Handy–Bessis bounds for the potential −5/r + 0.5r + 0.5r⁴ (two dimensions, ℓ = 1)

A particle in two dimensions has H = ½p² + V(r), with V = −5/r + 0.5r + 0.5r⁴ and ħ = m = 1. Its angular momentum is ℓ = 1. Bound the lowest level of this sector, E₀.

Bounds, including derived ones, are rounded outwards (lower ones down, upper ones up). Widths and widening factors come from the printed numbers.

The reduced radial function u obeys −0.5u″ + Uu = Eu, with U = 0.375r⁻² − 5r⁻¹ + 0.5r + 0.5r⁴, and vanishes at the origin like r^(3/2). The lowest state has no node, so μₜ = ∫rᵗ Gu dr, with G = r^(3/2), are the moments of a positive measure. For a test function Gh, (H − E)Gh = GR with
  R = −0.5h″ − 1.5r⁻¹h′ + (0.5r⁴ + 0.5r − 5r⁻¹ − E)h.
At E = E₀, ∫GRu dr = 0. Taking h = rᵗ gives
  0.5μₜ₊₄ + 0.5μₜ₊₁ − Eμₜ − 5μₜ₋₁ − 0.5t(t + 2)μₜ₋₂ = 0
With μ₀ = 1, in terms of E, μ₁, μ₋₁, μ₂ and μ₃,
  μ₄ = 2E − μ₁ + 10μ₋₁
  μ₅ = 10 + 2Eμ₁ + 3μ₋₁ − μ₂
  μ₆ = 8 + 10μ₁ + 2Eμ₂ − μ₃
  μ₇ = −2E + 16μ₁ − 10μ₋₁ + 10μ₂ + 2Eμ₃

Their Hankel matrix must be positive, also when weighted by r⁻¹. For instance,
  μ₂μ₄ − μ₃² = 2Eμ₂ − μ₁μ₂ + 10μ₂μ₋₁ − μ₃² ≥ 0
  μ₃μ₅ − μ₄² = −4E² + 4Eμ₁ + 10μ₃ − 40Eμ₋₁ − μ₁² + 2Eμ₁μ₃ + 20μ₁μ₋₁ − μ₂μ₃ + 3μ₃μ₋₁ − 100μ₋₁² ≥ 0
Where that fails, some h has R > 0, which the integral above forbids at E₀. At E = −5.7,
  h = r⁶ − 8r⁵ + 27r⁴ − 50r³ + 55r² − 35r + 10.37
  h′ = 6r⁵ − 40r⁴ + 108r³ − 150r² + 110r − 35
  h″ = 30r⁴ − 160r³ + 324r² − 300r + 110
  R = 0.5r¹⁰ − 4r⁹ + 13.5r⁸ − 24.5r⁷ + 29.2r⁶ − 54.6r⁵ + 150.085r⁴ − 252.5r³ + 222r² − 94.315r + 14.109 + 0.65r⁻¹
R is positive for r > 0, with minimum 0.055 at r ≈ 0.602. As h > 0 too, the local energy E + R/h exceeds E, and E₀ > −5.7 (Barta).
At E = −2,
  h = r⁴ + 100r³ − 500r² + 840r − 460
  h′ = 4r³ + 300r² − 1000r + 840
  h″ = 12r² + 600r − 1000
  R = 0.5r⁸ + 50r⁷ − 250r⁶ + 420.5r⁵ − 178r⁴ − 55r³ − 1092r² + 3200r − 3120 + 1040r⁻¹
R is positive for r > 0, with minimum 14 at r ≈ 0.920. Here h changes sign at r ≈ 1.17. Kept only where h < 0, so that hR < 0, the test function is a trial state of energy below E, so E₀ < −2.
The table has the best bounds found as more moments are used, each with an exactly checked h. Diagonalization guides the search for E. The interval's width is relative to the first excitation energy in this sector, E₁ − E₀ ≈ 5.94.

moments up to | matrix size | E₀ | width | seconds
r⁴ | 3 | none | — | 0.01
r⁶ | 4 | ≥ −27.6 | — | 0.03
r⁸ | 5 | [−9.1, −2.9] | 1.0 | 0.03
r¹⁰ | 6 | [−5.51, −4.65] | 0.14 | 0.03
r¹² | 7 | [−5.136, −5.05] | 0.014 | 0.04
r¹⁴ | 8 | [−5.1118, −5.1071] | 7.9×10⁻⁴ | 0.05
r¹⁶ | 9 | [−5.11067, −5.11045] | 3.7×10⁻⁵ | 0.06
r²⁰ | 11 | [−5.11061494, −5.1106129] | 3.4×10⁻⁷ | 0.1
r²⁴ | 13 | [−5.11061446, −5.11061445] | 1.7×10⁻⁹ | 0.2

With moments up to r¹²: leaving out the matrix weighted by r⁻¹ widens the interval to [−5.136, 0.2], by a factor of 62. Any positive factor may multiply both the measure and the test function, which changes the recursion. With moments up to r¹², and factors scaled to the diagonalized state's size:

factor | E₀ | width
exp(−1.5r) | [−5.11082, −5.11038] | 7.4×10⁻⁵
exp(−4r) | [−5.1112, −5.11030] | 1.5×10⁻⁴
exp(−10r) | [−5.18, −4.99] | 0.032
exp(−r²) | [−5.128, −5.084] | 0.0074
exp(−3r²) | [−57.8, −5.088] | 8.9
exp(−7r²) | ≤ −4.62 | —

With the factor exp(−1.5r),
  R = −0.5h″ + (1.5 − 1.5r⁻¹)h′ + (0.5r⁴ + 0.5r − 1.125 − 2.75r⁻¹ − E)h
  0.5μₜ₊₄ + 0.5μₜ₊₁ − [1.125 + E]μₜ + 0.25(6t − 11)μₜ₋₁ − 0.5t(t + 2)μₜ₋₂ = 0
At E = −5.26,
  h = r⁴ − 5r³ + 11r² − 13.1r + 7.12
  h′ = 4r³ − 15r² + 22r − 13.1
  h″ = 12r² − 30r + 22
  R = 0.5r⁸ − 2.5r⁷ + 5.5r⁶ − 6.05r⁵ + 5.195r⁴ − 11.925r³ + 18.185r² − 10.3585r + 1.8162 + 0.07r⁻¹
R is positive for r > 0, with minimum 0.036 at r ≈ 0.490. Also h > 0, so E₀ > −5.26.
At E = −5.1,
  h = r⁶ + 2000r⁵ − 14000r⁴ + 45000r³ − 87900r² + 104850r − 57510
  h′ = 6r⁵ + 10000r⁴ − 56000r³ + 135000r² − 175800r + 104850
  h″ = 30r⁴ + 40000r³ − 168000r² + 270000r − 175800
  R = 0.5r¹⁰ + 1000r⁹ − 7000r⁸ + 22500.5r⁷ − 42946.025r⁶ + 53381.25r⁵ − 52429r⁴ + 54425r³ − 50227.5r² + 28548.75r − 8064.75 + 877.5r⁻¹
R is positive for r > 0, with minimum 26 at r ≈ 0.843. Here h changes sign at r ≈ 1.86, so E₀ < −5.1.

moments up to | E₀ with this factor | width | seconds
r⁴ | none | — | 0.01
r⁶ | [−8.3, −2.8] | 0.93 | 0.03
r⁸ | [−5.22, −4.89] | 0.056 | 0.03
r¹⁰ | [−5.1113, −5.102] | 0.0016 | 0.04
r¹² | [−5.11082, −5.11038] | 7.4×10⁻⁵ | 0.04
r¹⁴ | [−5.110641, −5.110602] | 6.6×10⁻⁶ | 0.05
r¹⁶ | [−5.1106189, −5.110605] | 2.3×10⁻⁶ | 0.06
r²⁰ | [−5.11061453, −5.11061428] | 4.2×10⁻⁸ | 0.1

Together, these bounds put E₀ in [−5.11061446, −5.11061445].

Perturbation theory about the Coulomb potential −6/r, whose lowest state is r^(3/2) exp(−4r), multiplies that state by 1 + h₁ + h₂ + …, with
  h₁ = (40960r − 5415r² − 1680r³ − 1680r⁴ − 1536r⁵)/61440
Its partial sums, of the terms as rounded, compare with the best bounds on E₀ as follows.

order | energy term | sum | (sum − nearer bound)/(E₁ − E₀)
0 and 1 | −15301/3072 ≈ −4.98079 | −4.98079 | 0.022
2 | ≈ −0.14223 | −5.12302 | −0.0021
3 | ≈ 0.01528 | −5.10774 | 4.8×10⁻⁴
4 | ≈ −0.01534 | −5.12308 | −0.0021
5 | ≈ 0.10476 | −5.01832 | 0.016
6 | ≈ −1.22708 | −6.24540 | −0.19

Let E* be the lowest level for ℓ = 2. With test functions r^(5/2) exp(−1.5r) h,
  R = −0.5h″ + (1.5 − 2.5r⁻¹)h′ + (0.5r⁴ + 0.5r − 1.125 − 1.25r⁻¹ − E)h
  0.5μₜ₊₄ + 0.5μₜ₊₁ − [1.125 + E]μₜ + 0.25(6t − 5)μₜ₋₁ − 0.5t(t + 4)μₜ₋₂ = 0
  μ₄ = 2.25 + 2E − μ₁ + 2.5μ₋₁
  μ₅ = −0.5 + 2.25μ₁ + 2Eμ₁ + 5μ₋₁ − μ₂
  μ₆ = 12 − 3.5μ₁ + 2.25μ₂ + 2Eμ₂ − μ₃
At E = −0.6,
  h = r² − 4.6r + 5.5
  h′ = 2r − 4.6
  h″ = 2
  R = 0.5r⁶ − 2.3r⁵ + 2.75r⁴ + 0.5r³ − 2.825r² + 6.915r − 10.0375 + 4.625r⁻¹
R is positive for r > 0, with minimum 0.11 at r ≈ 0.935. Also h > 0, so E* > −0.6.
At E = −0.1,
  h = r⁴ − 6.4r³ + 11r² + 2.8r − 14.7
  h′ = 4r³ − 19.2r² + 22r + 2.8
  h″ = 12r² − 38.4r + 22
  R = 0.5r⁸ − 3.2r⁷ + 5.5r⁶ + 1.9r⁵ − 11.575r⁴ + 16.81r³ − 46.675r² + 76.23r − 50.2325 + 11.375r⁻¹
R is positive for r > 0, with minimum 0.026 at r ≈ 1.48. Here h changes sign at r ≈ 2.23, so E* < −0.1.
Moments up to r²⁰ put E* in [−0.1930124, −0.1930068], and E* − E₀ in [4.91760205, 4.91760766].